Do 3pπ and 4fπ cross in LiHe⁴⁺?

An electron in ℝ³ has H = −½Δ − 3/r_A − 2/r_B in atomic units, with A and B fixed R apart. In ξ = (r_A+r_B)/R and η = (r_B−r_A)/R, the level 3pπ has axial angular momentum m = 1, one node in ξ and no node in η, and 4fπ has m = 1, no node in ξ and 2 nodes in η (the names are those of the united atom). Are their energies E(R) ever equal?

Bounds are rounded outwards (lower ones down, upper ones up). The column "apart by at least" and the percentage come from the printed bounds.

3pπ starts from charge 5's 3p as −25/18 + (10/27)R². At large R, 3pπ becomes A's n = 3 parabolic state with n₁ = 1, n₂ = 0, at −1/2. There it is about −1/2 − 2/R + 3/R².
4fπ starts from charge 5's 4f as −25/32 − 0.01116R². 2pπ, 3dπ and 4fπ never cross, so at large R they end at −9/8 (n = 2 on A), −1/2 (n = 2 on B) and −1/2 (n = 3 on A) (in a tie B's state is lower, as it feels the larger neighbour), 4fπ with parabolic numbers n₁ = 0, n₂ = 1. There it is about −1/2 − 2/R − 3/R².
These series put 3pπ lower at small R and 4fπ lower at large R.

With E = −2p²/R², 2r_Ar_B(H−E) is the sum of X = −∂(ξ²−1)∂ + 1/(ξ²−1) + p²(ξ²−1) − 5Rξ on ξ > 1 and Y = −∂(1−η²)∂ + 1/(1−η²) + p²(1−η²) − Rη on |η| < 1. 3pπ pairs X's second eigenvalue α with Y's lowest β, and 4fπ the lowest with the third. As α + β grows with p and vanishes at the level, a level is above a trial energy exactly when its α + β > 0 there. On Laguerre and Legendre series, X and Y are diagonal plus a sum of squares. Dropping the squares beyond a cut gives exact floors under α and β, and zeroing the coefficients beyond it gives ceilings.
At R = 3 and p = 2, 3pπ has α ≤ −5.4 and β ≤ 4.5, so α + β ≤ −0.9; 4fπ has α ≥ −13.9 and β ≥ 14.2, so α + β ≥ 0.3. So 3pπ < −2(2/3)² < 4fπ.
At R = 5 and p = 3.2, 3pπ has α ≥ −6.8 and β ≥ 7.2, so α + β ≥ 0.4; 4fπ has α ≤ −18.9 and β ≤ 17.8, so α + β ≤ −1.1. So 4fπ < −2(3.2/5)² < 3pπ.
Hence they cross between 3 and 5. At 5, cuts at N Laguerre and L Legendre terms give:
N | L | 4fπ | 3pπ | apart by at least | time
3 | 4 | [−1.08, −0.85] | [−0.84, −0.80] | 0.01 | 10 ms
3 | 6 | [−0.8807, −0.8725] | [−0.8027, −0.8020] | 0.0698 | 10 ms

Bisecting [3, 5], with cuts that enclose each level to 1/30 of their difference before rounding:
R | 3pπ | 4fπ | lower | N, L (each the larger of the two levels')
4 | [−0.858, −0.857] | [−0.879, −0.878] | 4fπ | 3, 7
3.5 | [−0.894, −0.892] | [−0.873, −0.872] | 3pπ | 3, 7
3.8 | [−0.8709, −0.8707] | [−0.8772, −0.8770] | 4fπ | 4, 7
3.6 | [−0.886, −0.885] | [−0.875, −0.874] | 3pπ | 3, 7
3.7 | [−0.8780, −0.8778] | [−0.8761, −0.8759] | 3pπ | 4, 7
3.75 | [−0.8744, −0.8742] | [−0.8767, −0.8765] | 4fπ | 4, 7
3.72 | [−0.87645, −0.87644] | [−0.87622, −0.87621] | 3pπ | 4, 8
3.74 | [−0.8751, −0.8750] | [−0.8765, −0.8764] | 4fπ | 4, 8
3.73 | [−0.87573, −0.87572] | [−0.87635, −0.87633] | 4fπ | 4, 8
A crossing lies in [3.72, 3.73], a range of 0.27%. The product RE falls as R grows, by the virial theorem, so the energy there is between 3.73×(−0.87573)/3.72 ≥ −0.8781 and 3.72×(−0.87644)/3.73 ≤ −0.8740, using long cuts for 3pπ's floor at 3.73 and its ceiling at 3.72.

There, uncertified, 3pπ has kinetic energy 0.608, ⟨ξ⟩ = 1.83 and ⟨η⟩ = 0.48 in its eigenfunctions of X and Y, and 4fπ has 0.921, 1.65 and −0.05, so the slopes differ by 0.313/3.72 ≈ 0.084. Both have m = 1, yet the non-crossing rule fails, because α is a further conserved quantity: about −5.57 for 3pπ and −15.4 for 4fπ.

Since RE falls, on a stretch [x, y] the difference 3pπ − 4fπ is at least (y × 3pπ's floor at y − x × 4fπ's ceiling at x)/y:
on [9, 10], (9×0.759 − 10×0.672)/10 ≥ 0.0111;
on [8, 9], (8×0.79 − 9×0.688)/9 ≥ 0.0142;
on [7.01, 8], (7.01×0.822 − 8×0.708)/8 ≥ 0.0122;
on [6.17, 7.01], (6.17×0.846 − 7.01×0.732)/7.01 ≥ 0.0126;
on [5.51, 6.17], (5.51×0.863 − 6.17×0.757)/6.17 ≥ 0.0136;
on [5.02, 5.51], (5.02×0.872 − 5.51×0.781)/5.51 ≥ 0.0134;
on [5, 5.02], (5×0.872 − 5.02×0.802)/5.02 ≥ 0.0665.
That excludes a crossing from 5 to 10.